Bound states of a network with ten attractive vertices and one lead

The wires are AD, CE, DM, EF, FI, GJ, IK, JL, LM of length 1; AB, AC, EH, FG, KN of length 2. A half-infinite lead starts at L. A continuous ψ has the energy ∫ψ′² + Σαψ(vertex)², with α = −2 at D, F, I, J, L and M; α = −1 at C, G, H and K; α = 0 at A, B, E and N. Count the levels λ = −κ² below the continuum, and bound them.

Bounds on λ and κ are rounded outwards (lower ones down, upper ones up), and for the supersolution κ coth κℓ is rounded down and κ/sinh κℓ up. Percentages and factors come from the printed bounds, and are rounded up.

For given vertex values, named after the vertices, the least energy is approached with ψ linear on the wires and nearly constant on the leads:

2A² + B²/2 + C²/2 + 5E²/2 + F²/2 + G²/2 − H²/2 + K²/2 + N²/2 − AB − AC − 2AD − 2CE − 2DM − 2EF − EH − FG − 2FI − 2GJ − 2IK − 2JL − KN − 2LM
= (1/2)(B − A)² − (1/2)(H + E)² + (1/2)(N − K)² + (3/2)(A − C/3 − 2D/3)² + (1/3)(C − D − 3E)² − (D + E + M)² + (E − F + M)² + (1/2)(G − F − 2J)² − 2(J + F/2 + L/2)² + (1/2)(L + F − 2M)² − 2(M − F)² + (F − I)² − (I + K)² + K².

With five negative squares, there are exactly five negative levels.

Cutting every wire at its midpoint lowers all levels, and forcing ψ = 0 at a vertex's neighbours raises the lowest. Either way, each attractive vertex is left at the centre of a star, whose κ solves one equation.

vertex | cut star | pinned star
C, G, K | κ[tanh(κ/2) + tanh(κ)] = 1, κ ≤ 0.888 | unbound: Σ1/ℓ = 3/2 ≥ 1
D, I, J, M | κ[2 tanh(κ/2)] = 2, κ ≤ 1.544 | unbound: Σ1/ℓ = 2 ≥ 2
F | κ[2 tanh(κ/2) + tanh(κ)] = 2, κ ≤ 1.107 | unbound: Σ1/ℓ = 5/2 ≥ 2
H | κ[tanh(κ)] = 1, κ ≤ 1.2 | κ[coth(2κ)] = 1, κ ≥ 0.957
L | κ[1 + 2 tanh(κ/2)] = 2, κ ≤ 1.028 | unbound: Σ1/ℓ = 2 ≥ 2

So −2.39 ≤ λ₁ ≤ −0.915.

For given vertex values, the least energy plus κ²∫ψ² is a quadratic form. Its matrix Q has the diagonal α + κ×(leads) + Σκ coth κℓ and the off-diagonals −κ/sinh κℓ. At κ = 1.32, (κ coth κℓ, κ/sinh κℓ) is (1.522, 0.760) for ℓ = 1; (1.333, 0.190) for ℓ = 2. Rounded down and applied to (8, 2, 2, 43, 1, 3, 12, 1, 4, 27, 2, 25, 50, 1), Q gives

A: 4.188×8 − 0.190×(2 + 2) − 0.760×43 = 0.064
B: 1.333×2 − 0.190×8 = 1.146
C: 1.855×2 − 0.190×8 − 0.760×1 = 1.43
D: 1.044×43 − 0.760×(8 + 50) = 0.812
E: 4.377×1 − 0.760×(2 + 3) − 0.190×1 = 0.387
F: 2.377×3 − 0.760×(1 + 4) − 0.190×12 = 1.051
G: 1.855×12 − 0.190×3 − 0.760×27 = 1.17
H: 0.333×1 − 0.190×1 = 0.143
I: 1.044×4 − 0.760×(3 + 2) = 0.376
J: 1.044×27 − 0.760×(12 + 25) = 0.068
K: 1.855×2 − 0.760×4 − 0.190×1 = 0.48
L: 2.364×25 − 0.760×(27 + 50) = 0.58
M: 1.044×50 − 0.760×(43 + 25) = 0.52
N: 1.333×1 − 0.190×2 = 0.953

Such a positive vector with no negative row (a supersolution) makes Q positive semidefinite, so λ₁ ≥ −1.7424. In general Q has one negative pivot for each level below −κ². Take the pivots from A to N.

At κ = 1.311 they are 4.17, 1.32, 1.83, 0.892, 4.04, 2.21, 1.82, 0.315, 0.768, 0.714, 1.08, 1.53, 0.0015, 1.29, and at 1.31 the negative one is M's −0.0033, so −1.7188 ≤ λ₁ ≤ −1.7161.
At κ = 1.15 they are 3.75, 1.16, 1.57, 0.634, 3.57, 1.80, 1.55, 0.157, 0.438, 0.383, 0.058, −0.557, 1.04, 0.015, and at 1.149 the negative ones are L's −0.79 and N's −0.37, so −1.3225 ≤ λ₂ ≤ −1.3202.
At κ = 1.069 they are 3.55, 1.08, 1.44, 0.509, 3.32, 1.60, 1.41, 0.077, 0.249, 0.193, −1.71, −1.02, 0.018, 0.129, and at 1.068 the negative ones are K's −1.8, L's −1.0 and M's −0.0074, so −1.1428 ≤ λ₃ ≤ −1.1406.
At κ = 0.987 they are 3.36, 1.00, 1.31, 0.384, 3.07, 1.40, 1.28, −0.0041, 0.663, 0.065, 0.227, −9.85, −1.34, 0.707, and at 0.986 the negative ones are H's −0.0051, K's −0.0076, M's −91 and N's −2.6, so −0.9742 ≤ λ₄ ≤ −0.9721.
At κ = 0.432 they are 2.30, 0.533, 0.581, −0.432, 1.43, 0.082, −1.70, −0.079, 30.2, −1.21, 0.976, 1.07, 0.544, 0.015, and at 0.431 the negative ones are D's −0.43, G's −1.8, H's −0.084, J's −1.2 and N's −0.0026, so −0.18663 ≤ λ₅ ≤ −0.18576.

Against those upper bounds, κ² of the deepest cut stars overstates the binding energies by at most 39%, 81%, a factor of 2.1, a factor of 2.5 and a factor of 7.8, and the supersolution, with κ set just above the numerical ground state's, overstates the first by at most 1.6%.

With R the inverse of the zero-energy form's matrix, changing one α by −1/Rᵥᵥ makes that form singular, and a level passes through zero.

vertex | α | Rᵥᵥ | the count becomes
A | 0 | 1/2 | 6 for α < −2
B | 0 | 5/2 | 6 for α < −2/5
C | −1 | 5/2 | 6 for α < −7/5
D | −2 | 1 | 6 for α < −3
E | 0 | 1/2 | 6 for α < −2
F | −2 | 1 | 6 for α < −3
G | −1 | 1 | 6 for α < −2
H | −1 | −3/2 | 4 for α ≥ −1/3
I | −2 | 0 | 5 for every α
J | −2 | 1/2 | 6 for α < −4
K | −1 | 1 | 6 for α < −2
L | −2 | 1 | 6 for α < −3
M | −2 | 1/2 | 6 for α < −4
N | 0 | 3 | 6 for α < −1/3